Effective mass along ∇y from the ground state's density, in a monoclinic lattice with space group P2

In the infinite continuum, H = −∇² + (∇²√ρ)/√ρ has ground state √ρ, where

ρ = 1 + 0.3 C₁ + 0.15 C₂ + 0.2 C₃ − 0.2 C₄
C₁ = cos y
C₂ = sin y
C₃ = cos x cos y
C₄ = cos z

The coordinates are the phases of the reciprocal basis vectors, in which ∇² = ∂x² + 0.5∂x∂z + 0.75∂y² + 2∂z². For small k along ∇y the lowest band is φ|k|². Bound φ = m/m*, which is also a mean-field condensate's superfluid fraction at this density.

Bounds are rounded outwards (lower ones down, upper ones up). Percentages come from the printed numbers.

For periodic u, the state √ρ exp(iκ(y + u)) has energy κ²J, where J = ⟨ρ|∇(y + u)|²⟩ is a mean over the cell. The best u is exact to order κ², so φ = min J/0.75. Subdividing the cell proves 0.27 ≤ ρ ≤ 1.73, so φ ≥ 0.27. By Cauchy–Schwarz, any conserved current also gives a lower bound. A uniform one gives φ ≥ 1/⟨1/ρ⟩ ≥ 0.89, and straight streamlines (Leggett) the mean of each line's harmonic mean, φ ≥ 0.92. At fixed y, ρ averages to 1 + 0.3 cos y + 0.15 sin y, so the best u(y) gives the harmonic mean of that, φ ≤ 0.943.

Any u has a residual r = ∇·ρ∇(y + u), and correcting it would lower J by exactly ⟨r (−∇·ρ∇)⁻¹ r⟩. Replacing ρ there by its extremes puts the minimum between J − R/0.27 and J − R/1.73, where R = ⟨r (−∇²)⁻¹ r⟩. These 13 waves are needed, with −∇²f = tf:

wave | t | mean square
f₁ = cos y | 0.75 | 1/2
f₂ = sin y | 0.75 | 1/2
f₃ = cos x sin y | 1.75 | 1/4
f₄ = cos x | 1 | 1/2
f₅ = cos y cos z | 2.75 | 1/4
f₆ = sin y cos z | 2.75 | 1/4
f₇ = cos 2y | 3 | 1/2
f₈ = sin 2y | 3 | 1/2
f₉ = cos(x − z) sin y | 3.25 | 1/4
f₁₀ = cos x cos 2y | 4 | 1/4
f₁₁ = cos x sin 2y | 4 | 1/4
f₁₂ = cos(x + z) sin y | 4.25 | 1/4
f₁₃ = cos 2x sin 2y | 7 | 1/4

∇y·∇C₁ = −0.75 f₂, ∇y·∇C₂ = 0.75 f₁, ∇y·∇C₃ = −0.75 f₃ and ∇y·∇C₄ = 0. So u = 0 has r = 0.1125 f₁ − 0.225 f₂ − 0.15 f₃ and R = 0.1125²×(1/2)/0.75 + 0.225²×(1/2)/0.75 + 0.15²×(1/4)/1.75 ≈ 0.04540, giving 0.775 ≤ φ ≤ 0.966, which gains nothing from below. Next vary u in f₁, f₂ and f₃.

−∇·(C₁∇f₁) = (3/4) f₇
−∇·(C₂∇f₁) = (3/4) f₈
−∇·(C₃∇f₁) = (3/4) f₁₀
−∇·(C₄∇f₁) = (3/4) f₅
−∇·(C₁∇f₂) = (3/4) f₈
−∇·(C₂∇f₂) = −(3/4) f₇
−∇·(C₃∇f₂) = (3/4) f₁₁
−∇·(C₄∇f₂) = (3/4) f₆
−∇·(C₁∇f₃) = (5/4) f₁₁
−∇·(C₂∇f₃) = (1/2) f₄ − (5/4) f₁₀
−∇·(C₃∇f₃) = (3/8) f₈ + (7/8) f₁₃
−∇·(C₄∇f₃) = (3/4) f₉ + f₁₂

With coefficients c₁, c₂ and c₃, J = 0.75 − 0.1125 c₁ + 0.225 c₂ + 0.075 c₃ + 0.375 c₁² + 0.375 c₂² + 0.4375 c₃². Near its minimum, u = 0.15 f₁ − 0.3 f₂ − 0.09 f₃ has J ≈ 0.70461 and
r = 0.0075 f₃ + 0.00675 f₄ + 0.0225 f₅ − 0.045 f₆ − 0.0675 f₇ + 0.057375 f₈ − 0.0135 f₉ − 0.039375 f₁₀ + 0.07875 f₁₁ − 0.018 f₁₂ + 0.01575 f₁₃.
Then R ≈ 0.00210 (its largest parts being 36% from f₇, 26% from f₈ and 18% from f₁₁), so 0.9291 ≤ φ ≤ 0.9379. The best u has the symmetry of ∇y·∇ρ, and all such waves up to a cutoff give:

symmetrized waves in u | J/0.75 ≤ | φ ≥ | φ ≤ | width/(1 − φ) | time
5 with t ≤ 1.75 | 0.9395 | 0.9293 | 0.9379 | 13% | 1 ms
13 with t ≤ 3.25 | 0.9374 | 0.9342 | 0.9369 | 4.2% | 1 ms
30 with t ≤ 6.5 | 0.93650 | 0.93591 | 0.93641 | 0.78% | 1 ms
69 with t ≤ 10.75 | 0.936313 | 0.936261 | 0.936305 | 0.069% | 2 ms
153 with t ≤ 19.75 | 0.9362951 | 0.9362925 | 0.9362947 | 0.0035% | 3 ms
341 with t ≤ 32.75 | 0.93629416 | 0.93629406 | 0.93629414 | 0.00013% | 10 ms

So 1.06804043 ≤ m*/m ≤ 1.06804053. Second order in ρ − 1 gives 1 − 0.04540/0.75, which is provably too high, by about 5.0% of 1 − φ. Along ∇x, φ lies in [0.9931, 0.9932], so that direction is lighter. Along ∇z, φ lies in [0.9784, 0.9785], so that direction is lighter.

Changing the modulation gives:

ρ | second order | certified φ
1 + 0.15 C₁ + 0.075 C₂ + 0.1 C₃ − 0.1 C₄ | 0.9849 | [0.9846, 0.9847]
1 + 0.15 C₂ + 0.2 C₃ − 0.2 C₄ | 0.9845 | [0.9841, 0.9842]
1 + 0.3 C₁ + 0.2 C₃ − 0.2 C₄ | 0.9507 | [0.9484, 0.9485]
1 + 0.3 C₁ + 0.15 C₂ − 0.2 C₄ | 0.9438 | [0.9416, 0.9417]
1 + 0.3 C₁ + 0.15 C₂ + 0.2 C₃ | 0.9395 | [0.9368, 0.9369]